Ising three-leg ladder, with J₁, J₂, J₃, J₄, J₅, J₆ and h

Each cell of an infinite three-leg ladder has spins a, b and c, each ±1. A prime marks a spin of the previous cell. The energy is the sum over cells of w = J₁(ab + bc) + J₂(aa′ + cc′) + J₃bb′ + J₄(ab′ + bc′) + J₅(ba′ + cb′) + J₆(ac′ + ca′) − h(a + b + c). Bound the least energy per cell, E₀, over all sequences, for (J₁, J₂, J₃, J₄, J₅, J₆, h) = (1, −1, 1, 2, −1, 1, 2), (2, 7, 2, −5, 4, −2, 10) and (−2, 2, 1, −1, 2, −2, 2).

A sequence is a walk v → v′ on 8 states, the last cell, and w(x) is the cost of appending x. For any function u, u(v′) − u(v) telescopes, so E₀ ≥ min [w + u(v′) − u(v)] over all steps. Any cycle's mean cost is an upper bound, and the best u reaches the minimum mean cycle.

For (1, −1, 1, 2, −1, 1, 2), no step is cheaper than appending ++− to +−−, so E₀ ≥ −2 − 1 − 4 − 2 − 2 − 2 = −13. Howard's policy iteration chooses one step p from each state, at first the cheapest. It keeps the best cycle, reroutes the states that miss it, and solves u(v) = w − (cycle mean) + u(v′) along p. The next round takes the steps of least w + u(v′). The table gives each round's p, after rerouting, and its u.

v | w(+++) | w(++−) | w(+−+) | w(+−−) | w(−++) | w(−+−) | w(−−+) | w(−−−) | p₁ | u₁ | p₂ | u₂
+++ | −1 | 3 | −5 | 3 | −3 | 1 | −3 | 5 | +−+ | 0 | −++ | 0
++− | −5 | −5 | −1 | 3 | −3 | −3 | 5 | 9 | +++ | 0 | −++ | 0
+−+ | −5 | −5 | −5 | −1 | 1 | 1 | 5 | 9 | +++ | 0 | +−− | −4/5
+−− | −9 | −13 | −1 | −1 | 1 | −3 | 13 | 13 | ++− | −8 | ++− | −32/5
−++ | 1 | 9 | −7 | 5 | −5 | 3 | −9 | 3 | −−+ | −6 | −−+ | −18/5
−+− | −3 | 1 | −3 | 5 | −5 | −1 | −1 | 7 | −++ | −6 | −++ | −2
−−+ | −3 | 1 | −7 | 1 | −1 | 3 | −1 | 7 | +−+ | −2 | +−+ | −6/5
−−− | −7 | −7 | −3 | 1 | −1 | −1 | 7 | 11 | +++ | −2 | +++ | −2/5

Gaps are relative to the full range of the energy per cell, from the minimum to the maximum mean cycle, 88/5.
Round 1: repeating (+−+ +++) gives E₀ ≤ −5. A worst step, +++ → −++, gives E₀ ≥ −3 − 6 = −9, a gap of 23%.
Round 2: repeating (−++ −−+ +−+ +−− ++−) gives E₀ ≤ −33/5. Take u = u₂. Then no excess Δ = w + u(v′) − u(v) + 33/5 is negative:

v | u | Δ(+++) | Δ(++−) | Δ(+−+) | Δ(+−−) | Δ(−++) | Δ(−+−) | Δ(−−+) | Δ(−−−)
+++ | 0 | 28/5 | 48/5 | 4/5 | 16/5 | 0 | 28/5 | 12/5 | 56/5
++− | 0 | 8/5 | 8/5 | 24/5 | 16/5 | 0 | 8/5 | 52/5 | 76/5
+−+ | −4/5 | 12/5 | 12/5 | 8/5 | 0 | 24/5 | 32/5 | 56/5 | 16
+−− | −32/5 | 4 | 0 | 56/5 | 28/5 | 52/5 | 8 | 124/5 | 128/5
−++ | −18/5 | 56/5 | 96/5 | 12/5 | 44/5 | 8/5 | 56/5 | 0 | 64/5
−+− | −2 | 28/5 | 48/5 | 24/5 | 36/5 | 0 | 28/5 | 32/5 | 76/5
−−+ | −6/5 | 24/5 | 44/5 | 0 | 12/5 | 16/5 | 44/5 | 28/5 | 72/5
−−− | −2/5 | 0 | 0 | 16/5 | 8/5 | 12/5 | 4 | 64/5 | 88/5

Δ vanishes along +−− → ++− → −++ → −−+ → +−+ → +−−, which repeats (++− −++ −−+ +−+ +−−), so E₀ = (2J₂ + J₃ + 6J₅ − 2J₁ − 10J₄ − 2J₆ − h)/5 = −33/5. No other cycle ties. A cheapest fault, …(++− −++ −−+ +−+ +−−) ++− +++ −++ −−+ +−+ +−− (++− −++ −−+ +−+ +−−)…, pays 8/5 on ++− → +++. Now vary h ≥ 0 alone. As E₀ is concave, certificates at the crossings and limits (not shown) prove the whole table.

a ground state | E₀ | range
(++− −+− −++ −−+ +−+ +−−) | −19/3 | 0 ≤ h ≤ 2/3
(++− −++ −−+ +−+ +−−) | (−31 − h)/5 | 2/3 ≤ h ≤ 18/7
(+++ −++ −−+ +−+ +−− ++−) | (−15 − 2h)/3 | 18/7 ≤ h ≤ 3
(+++ +−+) | −1 − 2h | 3 ≤ h ≤ 6
(+++) | 5 − 3h | h ≥ 6

For (2, 7, 2, −5, 4, −2, 10), no step is cheaper than appending ++− to −++, so E₀ ≥ −14 + 2 − 10 − 8 − 4 − 10 = −44.

v | w(+++) | w(++−) | w(+−+) | w(+−−) | w(−++) | w(−+−) | w(−−+) | w(−−−) | p₁ | u₁ | p₂ | u₂
+++ | −16 | −18 | −6 | 0 | 0 | −2 | 18 | 24 | ++− | 38/3 | ++− | 38/3
++− | −16 | 10 | −26 | 8 | −8 | 18 | −10 | 24 | +−+ | 0 | +−+ | 0
+−+ | −18 | −4 | 0 | 22 | −22 | −8 | 4 | 26 | −++ | −14/3 | −++ | −14/3
+−− | −18 | 24 | −20 | 30 | −30 | 12 | −24 | 26 | −++ | −38/3 | −++ | −38/3
−++ | −34 | −44 | −8 | −10 | 10 | 0 | 44 | 42 | ++− | −40/3 | ++− | −40/3
−+− | −34 | −16 | −28 | −2 | 2 | 20 | 16 | 42 | +++ | 28/3 | +−+ | −2
−−+ | −36 | −30 | −2 | 12 | −12 | −6 | 30 | 44 | +++ | 22/3 | ++− | 2/3
−−− | −36 | −2 | −22 | 20 | −20 | 14 | 2 | 44 | +++ | 22/3 | −++ | −8/3

Gaps are relative to the full range, 224/3.
Round 1: repeating (+−+ −++ ++−) gives E₀ ≤ −92/3. The worst step, −+− → +−+, gives E₀ ≥ −28 − 14/3 − 28/3 = −42, a gap of 15%.
Round 2: repeating (+−+ −++ ++−) gives E₀ ≤ −92/3. Take u = u₂. Then no excess Δ = w + u(v′) − u(v) + 92/3 is negative:

v | u | Δ(+++) | Δ(++−) | Δ(+−+) | Δ(+−−) | Δ(−++) | Δ(−+−) | Δ(−−+) | Δ(−−−)
+++ | 38/3 | 44/3 | 0 | 22/3 | 16/3 | 14/3 | 14 | 110/3 | 118/3
++− | 0 | 82/3 | 122/3 | 0 | 26 | 28/3 | 140/3 | 64/3 | 52
+−+ | −14/3 | 30 | 94/3 | 92/3 | 134/3 | 0 | 76/3 | 40 | 176/3
+−− | −38/3 | 38 | 202/3 | 56/3 | 182/3 | 0 | 160/3 | 20 | 200/3
−++ | −40/3 | 68/3 | 0 | 94/3 | 64/3 | 122/3 | 42 | 266/3 | 250/3
−+− | −2 | 34/3 | 50/3 | 0 | 18 | 64/3 | 152/3 | 148/3 | 72
−−+ | 2/3 | 20/3 | 0 | 70/3 | 88/3 | 14/3 | 22 | 182/3 | 214/3
−−− | −8/3 | 10 | 94/3 | 20/3 | 122/3 | 0 | 136/3 | 36 | 224/3

Δ vanishes along −++ → ++− → +−+ → −++, which repeats (++− +−+ −++), so E₀ = (6J₄ + 2J₆ − 2J₁ − 2J₂ − J₃ − 2J₅ − 3h)/3 = −92/3. No other cycle ties. A cheapest fault, …(++− +−+ −++) ++− −++ (++− +−+ −++)…, pays 28/3 on ++− → −++. Now vary J₃ alone.

a ground state | E₀ | range
(++− −++) | J₃ − 28 | J₃ ≤ −3/2
(++− +−+ −++) | (−90 − J₃)/3 | −3/2 ≤ J₃ ≤ 18
(++− −−+) | −18 − J₃ | J₃ ≥ 18

For (−2, 2, 1, −1, 2, −2, 2), no step is cheaper than appending ++− to −++, so E₀ ≥ −4 + 1 − 2 − 4 − 4 − 2 = −15. Let fₖ(v) = min [w + fₖ₋₁(v′)], with f₀ = 0, be the least cost of k steps from v.

v | w(+++) | w(++−) | w(+−+) | w(+−−) | w(−++) | w(−+−) | w(−−+) | w(−−−) | f₁ | f₂ | f₃ | f₄
+++ | −7 | −3 | 1 | −3 | 3 | 7 | 3 | −1 | −7 | −14 | −29 | −36
++− | −5 | 7 | −1 | 3 | −3 | 9 | −7 | −3 | −7 | −22 | −29 | −40
+−+ | −11 | 1 | 1 | 5 | −5 | 7 | −1 | 3 | −11 | −20 | −27 | −42
+−− | −9 | 11 | −1 | 11 | −11 | 9 | −11 | 1 | −11 | −26 | −33 | −48
−++ | −11 | −15 | 5 | −7 | 7 | 3 | 15 | 3 | −15 | −22 | −37 | −44
−+− | −9 | −5 | 3 | −1 | 1 | 5 | 5 | 1 | −9 | −16 | −27 | −38
−−+ | −15 | −11 | 5 | 1 | −1 | 3 | 11 | 7 | −15 | −22 | −33 | −44
−−− | −13 | −1 | 3 | 7 | −7 | 5 | 1 | 5 | −13 | −22 | −29 | −44

Cutting the walk into free pieces of k steps gives E₀ ≥ min fₖ/k = −15, −13, −37/3, −12. Karp's algorithm finds the cycle (+++ +−− −++ ++− −−+), which gives E₀ ≤ −51/5, leaving gaps of 23%, 13%, 10%, 8.5%. Gaps are relative to the full range, 106/5. Take u = min [fₖ + (51/5)k] over k = 0 to 4. Then no excess Δ = w + u(v′) − u(v) + 51/5 is negative:

v | u | Δ(+++) | Δ(++−) | Δ(+−+) | Δ(+−−) | Δ(−++) | Δ(−+−) | Δ(−−+) | Δ(−−−)
+++ | 0 | 16/5 | 28/5 | 10 | 0 | 34/5 | 86/5 | 42/5 | 6
++− | −8/5 | 34/5 | 86/5 | 48/5 | 38/5 | 12/5 | 104/5 | 0 | 28/5
+−+ | −6/5 | 2/5 | 54/5 | 56/5 | 46/5 | 0 | 92/5 | 28/5 | 56/5
+−− | −36/5 | 42/5 | 134/5 | 76/5 | 106/5 | 0 | 132/5 | 8/5 | 76/5
−++ | −32/5 | 28/5 | 0 | 102/5 | 12/5 | 86/5 | 98/5 | 134/5 | 82/5
−+− | 0 | 6/5 | 18/5 | 12 | 2 | 24/5 | 76/5 | 52/5 | 8
−−+ | −24/5 | 0 | 12/5 | 94/5 | 44/5 | 38/5 | 18 | 106/5 | 94/5
−−− | −16/5 | 2/5 | 54/5 | 76/5 | 66/5 | 0 | 92/5 | 48/5 | 76/5

Δ vanishes along −−+ → +++ → +−− → −++ → ++− → −−+, which repeats (+++ +−− −++ ++− −−+), so E₀ = (2J₁ − 6J₂ − 3J₃ + 2J₄ − 6J₅ + 6J₆ − 3h)/5 = −51/5. No other cycle ties. A cheapest fault, …(+++ +−− −++ ++− −−+) +++ +−− −−+ (+++ +−− −++ ++− −−+)…, pays 8/5 on +−− → −−+. Now vary J₃ alone.

a ground state | E₀ | range
(++− −++) | J₃ − 10 | J₃ ≤ 1/4
(+++ +−− −++ ++− −−+) | (−48 − 3J₃)/5 | 1/4 ≤ J₃ ≤ 4
(++− −−+) | −8 − J₃ | J₃ ≥ 4